The monomer–dimer gas on a two-dimensional net with coordination 4 and 5

The infinite net has sites A, B and C in each cell (r₁,r₂). The bonds are A–A(0,1), A–B, A–C(−1,−1), A–C(−1,1), B–B(0,1), B–C, C–C(0,1) and their translates, where a bare letter means cell 0. Dimers cover bonds, no two sharing a site, with activity z = 2. Bound the pressure p = lim (ln Z)/N per site.

Bounds are rounded outwards (lower ones down, upper ones up). Gaps and percentages come from the printed numbers.

By Heilmann–Lieb the matching polynomial's roots are real, with squares x ≤ 4(5 − 1) = 16. So p is the mean of g(x) = ½ ln(1 + 2x), whose derivatives alternate in sign. By Godsil, ⟨xᵏ⟩ counts closed walks of length 2k on the tree of self-avoiding paths.

From A or C, the paths of 1, 2, … steps number 5, 19, 70, 234, 806, and the closed walks of 2, 4, … steps 5, 5² + 4×4 + 3 = 44, 5³ + 2×5×19 + 4×4² + 3² + 70 = 458, then 5160 and 60830.
From B, the paths of 1, 2, … steps number 4, 14, 54, 198, 694, and the closed walks of 2, 4, … steps 4, 4² + 2×4 + 2×3 = 30, 4³ + 2×4×14 + 2×4² + 2×3² + 54 = 280, then 2934 and 32984.
With seven rings of 4 bonds per cell, the mean first departs from that on the tree of all non-reversing paths at k = 4: 13310/3 − 8×7/3 = 4418.

For k = 0, 1, …, the moments mₖ = ⟨xᵏ⟩ begin 1, 14/3, 118/3, 1196/3, 4418, 51548, 1864720/3, 22998416/3. The means of (16 − x)xᵏ begin 34/3, 106/3, 692/3, 5882/3, 19140, 609584/3.

A Gauss, Radau or Lobatto rule replaces the spectrum by a few weighted nodes with the same moments up to order K, fixing none, one or both ends of x's range as nodes. The others are the roots of a polynomial that is orthogonal under the weight which vanishes at those ends. The rule integrates a Hermite interpolant of g, whose remainder has one sign, so rules with a node at 0 give lower bounds and the others upper bounds.
K = 1: Lobatto gives (17/24) g(0) + (7/24) g(16), so p ≥ 0.509.
   Gauss gives g(14/3), so p ≤ 1.168.
K = 2: Radau gives (79/177) g(0) + (98/177) g(59/7), so p ≥ 0.797.
   Radau gives (578/657) g(53/17) + (79/657) g(16) ≈ 0.871 + 0.210, so p ≤ 1.081.
K = 3: Lobatto gives 0.3701 g(0) + 0.5714 g(346/53) + (235/4016) g(16) ≈ 0 + 0.755 + 0.102, so p ≥ 0.857.
   Gauss, from the roots of 79x² − 968x + 1410, gives 0.6645 g(1.690) + 0.33548 g(10.564) ≈ 0.4907 + 0.5195, so p ≤ 1.011.
K = 4: Radau, from the roots of 705x² − 11107x + 33389, gives 0.2781 g(0) + 0.4940 g(4.044) + 0.2279 g(11.71) ≈ 0 + 0.545 + 0.364, so p ≥ 0.909.
   Radau, from the roots of 3073x² − 31659x + 36157, gives 0.5898 g(1.308) + 0.3808 g(8.994) + 0.02936 g(16) ≈ 0.379 + 0.561 + 0.051, so p ≤ 0.991.
K = 5: Lobatto, from the roots of 36157x² − 504044x + 1284179, gives 0.2475 g(0) + 0.4673 g(3.355) + 0.2705 g(10.59) + 0.01469 g(16) ≈ 0 + 0.477 + 0.419 + 0.026, so p ≥ 0.922.
   Gauss, from the roots of 27859x³ − 536682x² + 2517455x − 1745086, gives 0.46957 g(0.83558) + 0.36248 g(6.0618) + 0.16795 g(12.367) ≈ 0.231 + 0.467 + 0.273, so p ≤ 0.971.
K = 6: Radau, from the roots of 872543x³ − 19767249x² + 125454824x − 194766025, gives 0.20008 g(0) + 0.39536 g(2.304) + 0.27226 g(7.598) + 0.13230 g(12.75) ≈ 0 + 0.3408 + 0.3791 + 0.2168, so p ≥ 0.936.
   Radau, from the roots of 7627033x³ − 134033663x² + 556359992x − 326031543, gives 0.4294 g(0.6991) + 0.3609 g(5.269) + 0.2026 g(11.61) + 0.007081 g(16) ≈ 0.1878 + 0.4413 + 0.3229 + 0.0124, so p ≤ 0.965.

Gaps are relative to the last row's midpoint, p ≈ 0.950, and some odd K are skipped.
K | p ≥ | p ≤ | gap/p
6 | 0.936 | 0.965 | 3.1%
7 | 0.940 | 0.958 | 1.9%
8 | 0.945 | 0.956 | 1.2%
10 | 0.9482 | 0.9523 | 0.43%
12 | 0.9493 | 0.9510 | 0.18%
13 | 0.9495 | 0.9507 | 0.13%
These rules and 13 exact moments took 1 s. The Mayer series begins 14/3 − 118/3 + 4784/9 − 8836 ≈ −8339, with growing terms. Over a range of z, K = 8 gives:
z | p ≥ | p ≤
1/2 | 0.49792 | 0.49830
1 | 0.7056 | 0.7082
2 | 0.945 | 0.956
4 | 1.207 | 1.236
8 | 1.483 | 1.541
20 | 1.859 | 1.970

The covered share of the sites is ρ = ⟨zx/(1 + zx)⟩. Its derivatives in x alternate too, and the rules without the top node are Padé approximants. These are the first few.
ρ ≤ 14z/(3 + 14z) ≤ 0.9033
ρ ≥ 98z/(21 + 177z) ≥ 0.5226
ρ ≤ (1106z + 4230z²)/(237 + 2904z + 4230z²) ≤ 0.8331
ρ ≥ (9870z + 72308z²)/(2115 + 33321z + 100167z²) ≥ 0.6581
ρ ≤ (390026z + 4226186z² + 5235258z³)/(83577 + 1610046z + 7552365z² + 5235258z³) ≤ 0.7901
K = 13 gives 0.7426 ≤ ρ ≤ 0.7481. The Bethe approximation, which ignores rings, gives p ≈ 0.9471, and that lies 0.25% of p below the lower bound.